Bounds on the magnetization curve of the spin-1/2 Heisenberg antiferromagnet on the breathing pyrochlore lattice, J = (1, 1/2)

Spins 1/2 sit on the infinite breathing pyrochlore lattice. Its 3D cell has four sites (A1 to A4), and A2(0,0,1) is A2 shifted by (0,0,1) cells. Each cell's twelve bonds form two symmetry classes:
class 1, J₁ = 1: A1–A2, A1–A3, A1–A4, A2–A3, A2–A4, A3–A4 (making tetrahedra)
class 2, J₂ = 1/2: A1–A2(0,0,1), A1–A3(0,−1,0), A1–A4(−1,0,0), A2–A3(0,−1,−1), A2–A4(−1,0,−1), A3–A4(−1,1,0) (making tetrahedra)
H = Σ J Sᵢ·Sⱼ − h Σ Sᶻᵢ counts each bond once, with ħ = 1. Bound the ground-state energy per site e at every h ≥ 0, and the field h* at which all spins become polarized.

Decimal bounds and ranges are rounded outwards (lower ends down, upper ends up). Gaps come from the rounded bounds.

Let c₁, c₂ be the mean of ⟨S·S⟩ over each class, and m that of ⟨Sᶻ⟩. Then e = (3/2)c₁ + (3/4)c₂ − hm. A piece with total spin T has Tᶻ ≤ T, so any rising line under its levels, plotted against T, is an operator inequality in Tᶻ. Averaged over the piece's symmetry copies, it holds for these means in any state. S₁, S₂, … are a piece's spins as listed, and a sum of spins shares its letter with its quantum number.

The bond A1–A2 has levels −3/4, 1/4 at T = 0, 1, so c₁ ≥ max[−3/4, 2m − 3/4].
The bond A1–A2(0,0,1) likewise gives c₂ ≥ max[−3/4, 2m − 3/4].
(a) On the triangle {A1, A2, A4}, T = S₁+S₂+S₃ gives S₁·S₂ + S₁·S₃ + S₂·S₃ = (1/2)T(T+1) − 9/8. Its lowest level for each T is −3/4, 3/4 at T = 1/2, 3/2, and Tᶻ averages to 3m. So
  3c₁ ≥ max[−3/4, (9/2)m − 3/2].
(b) The triangle {A1, A2(0,0,1), A4(−1,0,0)} has the levels of (a), and Tᶻ averages to 3m. So
  3c₂ ≥ max[−3/4, (9/2)m − 3/2].

Minimizing e under these, with c₁ ≤ 1/4, c₂ ≤ 1/4 and |m| ≤ 1/2, gives a broken line:
h | optimal c₁, c₂ | optimal m | e ≥
0 to 27/8 | −1/4, −1/4 | 1/6 | −9/16 − (1/6)h
above 27/8 | 1/4, 1/4 | 1/2 | 9/16 − (1/2)h
As e is concave in h, and its slope is at least −1/2, only the corners need proof, each by a positive combination of the inequalities:
  h = 0: e = (3/2)c₁ + (3/4)c₂ ≥ −3/8 − 3/16 = −9/16
  h = 27/8: e = (3/4)(2c₁ − 3m) + (3/8)(2c₂ − 3m) ≥ −3/4 − 3/8 = −9/8

Trial states give upper bounds. In the cone state the spins have azimuth 0° at A1, 0° at A2, 180° at A3, 180° at A4 in every cell, and one polar angle θ. So e ≤ −(3/16) sin²θ + (9/16) cos²θ − (1/2)h cos θ, which is least at cos θ = (1/3)h, up to 1.
State 1 has each class-1 tetrahedron at its lowest level with T = Tᶻ = 0: c₁ = −1/4, c₂ = 0 and m = 0, so e ≤ −3/8.
State 2 has each class-1 tetrahedron at its lowest level with T = Tᶻ = 1, shared equally by its sites: c₁ = −1/12, c₂ = 1/16 and m = 1/4, so e ≤ −5/64 − (1/4)h.
State 3 has all spins up: c₁ = 1/4, c₂ = 1/4 and m = 1/2, so e ≤ 9/16 − (1/2)h.

The pieces are added one at a time below. Gaps are relative to 0.375, the size of the trial energy at h = 0. The last column is what the inequalities allow once e is at most the trial energy, before that is rounded.
h | e ≥ from bonds | with (a) | with (b) | e ≤ | gap | m over its saturated value
0 | −1.688 | −0.938 | −0.563 | −0.375 (state 1) | 50% | ≤ 0.45
0.5 | −1.688 | −0.938 | −0.646 | −0.375 (state 1) | 72% | ≤ 0.53
1 | −1.688 | −0.938 | −0.730 | −0.375 (state 1) | 95% | ≤ 0.64
1.5 | −1.688 | −0.938 | −0.813 | −0.453 (state 2) | 96% | ≤ 0.72
2 | −1.688 | −1.021 | −0.896 | −0.578 (state 2) | 85% | 0.01 to 0.80
2.5 | −1.688 | −1.105 | −0.980 | −0.708 (cone) | 73% | 0.11 to 0.96
3 | −1.688 | −1.188 | −1.063 | −0.937 (state 3) | 34% | 0.25 to 1.00

Above h = 27/8 the lower bound equals the polarized state's energy, so h* ≤ 27/8. The cone is lower than that state up to h = 3. So 3.000 ≤ h* ≤ 3.375.